The 4sσ level of ClC²²⁺ at R = 1.2 bohr

An electron in ℝ³ has H = −½Δ − 17/r_A − 6/r_B in atomic units, with A and B fixed 1.2 apart. In ξ = (r_A+r_B)/1.2 and η = (r_B−r_A)/1.2, 4sσ has axial angular momentum m = 0, 3 nodes in ξ and no node in η. We enclose the 4sσ eigenvalue E.

Bounds are rounded outwards (lower ones down, upper ones up). Gaps and percentages come from the printed numbers, unless stated otherwise.

At R = 0 the level is the 4s state of charge 23, at −529/32. At large R, 4sσ becomes A's n = 4 parabolic state with n₁ = 3, n₂ = 0, at −289/32.

With E = −(25/18)p², 2r_Ar_B(H−E) splits into
X = −∂(ξ²−1)∂ + p²(ξ²−1) − 27.6ξ on ξ > 1 and Y = −∂(1−η²)∂ + p²(1−η²) − 13.2η on |η| < 1.
Let α be X's fourth eigenvalue, and β Y's lowest. Both grow with p, and they cancel at the p of 4sσ. So any p and λ with α ≥ λ ≥ −β prove E ≥ −(25/18)p², and the reverse inequalities prove the reverse.

For a lower bound take p = 2.92 and λ = 6.5, and put ν = 27.6/2p = 345/73 and x = 5.84(ξ−1). Expand in Laguerre functions, f = e^(−x/2) Σ cₖLₖ(x). X is the diagonal 11.68(k+1/2) − ν(ν−1) − 27.6, plus D†D with D = x d/dx + x/2 − 272/73. D†D is a sum of squares that link neighbouring k. Dropping the squares that reach k ≥ 5 can only lower X − 6.5. It leaves a diagonal tail ≥ 12.5 and this form, exact in the proof and rounded here:
−45.87c₀² − 34.19c₁² − 22.51c₂² − 10.83c₃² + 0.8507c₄² + (3.726c₀ + c₁)² + (2.726c₁ + 2c₂)² + (1.726c₂ + 3c₃)² + (0.7260c₃ + 4c₄)².
Gaussian elimination, here and below on the exact form, gives the pivots −32.0 (c₀), −25.3 (c₁), −14.4 (c₂), 0.565 (c₃), 1.94 (c₄). Each negative one counts an eigenvalue under λ, and with 3 negative pivots, α ≥ 6.5.

On series Σ (2l+1)uₗPₗ(η) of Legendre polynomials, Y + 6.5 has the form Σ [(2l+1)(l²+l−6.7)uₗ² + 13.2(l+1)(uₗ−uₗ₊₁)² + 8.5264(l+1)(l+2)(uₗ−uₗ₊₂)²/(2l+3)]. Dropping the squares that reach l ≥ 6 leaves a tail ≥ 35.3 and this symmetric 6×6 band matrix:
l | diagonal | to l+1 | to l+2 | pivot
0 | 12.18 | −13.2 | −5.684 | 12.2
1 | 35.73 | −26.4 | −10.23 | 21.4
2 | 82.80 | −39.6 | −14.62 | 30.7
3 | 158.7 | −52.8 | −18.95 | 54.7
4 | 253.1 | −66 | – | 132
5 | 341.2 | – | – | 269
With no negative pivot, β ≥ −6.5 and E ≥ −(25/18)(2.92)² ≥ −11.85.

For an upper bound keep every square, but set the coefficients with k ≥ 5 or l ≥ 6 to zero, which can only raise α and β. At p = 2.9, λ = 6.2 and ν = 138/29, X − 6.2 gives
−45.89c₀² − 34.29c₁² − 22.69c₂² − 11.09c₃² + 0.5141c₄² + (3.759c₀ + c₁)² + (2.759c₁ + 2c₂)² + (1.759c₂ + 3c₃)² + (0.7586c₃ + 4c₄)² + (−0.2414c₄)²,
with pivots −31.8 (c₀), −25.2 (c₁), −14.4 (c₂), 0.424 (c₃), −5.12 (c₄), so α < 6.2. Y + 6.2 gives Σ [(2l+1)(l²+l−7)uₗ² + 13.2(l+1)(uₗ−uₗ₊₁)² + 8.41(l+1)(l+2)(uₗ−uₗ₊₂)²/(2l+3)], which is about −6.9 at (u₀, u₁, u₂, u₃, u₄, u₅) = (17, 12, 7, 3, 1, 0). So β < −6.2 and E < −11.68.

Keeping N Laguerre and L Legendre terms, and tuning p, gives these bounds on E. The spreads are the distances between the two bounds on α, and on β, at the true p.
N | L | α spread | β spread | lower | upper | gap/(−E) | time
0 | 0 | – | – | −18.7 | none | – | 6 ms
5 | 2 | 0.002 | 10 | −13.8 | −10.5 | 28% | 7 ms
5 | 4 | 0.002 | 2 | −12.18 | −11.66 | 4.4% | 6 ms
5 | 6 | 0.002 | 0.03 | −11.746 | −11.734 | 0.10% | 6 ms
5 | 8 | 0.002 | 0.0002 | −11.73571 | −11.73508 | 0.0054% | 8 ms
6 | 8 | 5×10⁻⁵ | 0.0002 | −11.735522 | −11.735447 | 0.00064% | 6 ms
8 | 10 | 1×10⁻⁷ | 3×10⁻⁷ | −11.73545980 | −11.73545964 | 1.4×10⁻⁶% | 7 ms
The first row, with no squares, solves 14p + 13.8/p − 190.44/p² = 40.8. With long cuts but one whole group of squares omitted, the bound is −15.3 without D†D (30% too low), −12.57 without p²(1−η²) (7.1% too low) and −12.55 without 13.2(1−η) (6.9% too low).

Uncertified, the eigenfunctions of X and Y for 4sσ have ⟨ξ⟩ = 2.039, ⟨ξ²⟩ = 5.038, ⟨η⟩ = 0.860 and ⟨η²⟩ = 0.758. So ⟨1/r_A⟩ = (5/3)(2.039 + 0.860)/(5.038 − 0.758) = 1.13, ⟨1/r_B⟩ = (5/3)(2.039 − 0.860)/(5.038 − 0.758) = 0.459. Their unrounded values give ⟨−½Δ⟩ = 10.2 and, by the virial theorem, dE/dR = 1.3.

Changing the number of ξ nodes from 3, cuts that reach a gap of 0.01% before rounding give:
level | ξ, η nodes | p | N | L | E
1sσ | 0, 0 | 10 | 2 | 13 | [−149.51, −149.50]
2sσ | 1, 0 | 5.4 | 3 | 9 | [−40.471, −40.466]
3sσ | 2, 0 | 3.7 | 4 | 8 | [−19.524, −19.522]
4sσ | 3, 0 | 2.9 | 5 | 8 | [−11.736, −11.735]
5sσ | 4, 0 | 2.4 | 7 | 7 | [−7.9022, −7.9019]
Written as −529/(2(n−δ)²), their midpoints have the quantum defects δ ≈ −0.330, −0.557, −0.681, −0.747 and −0.786.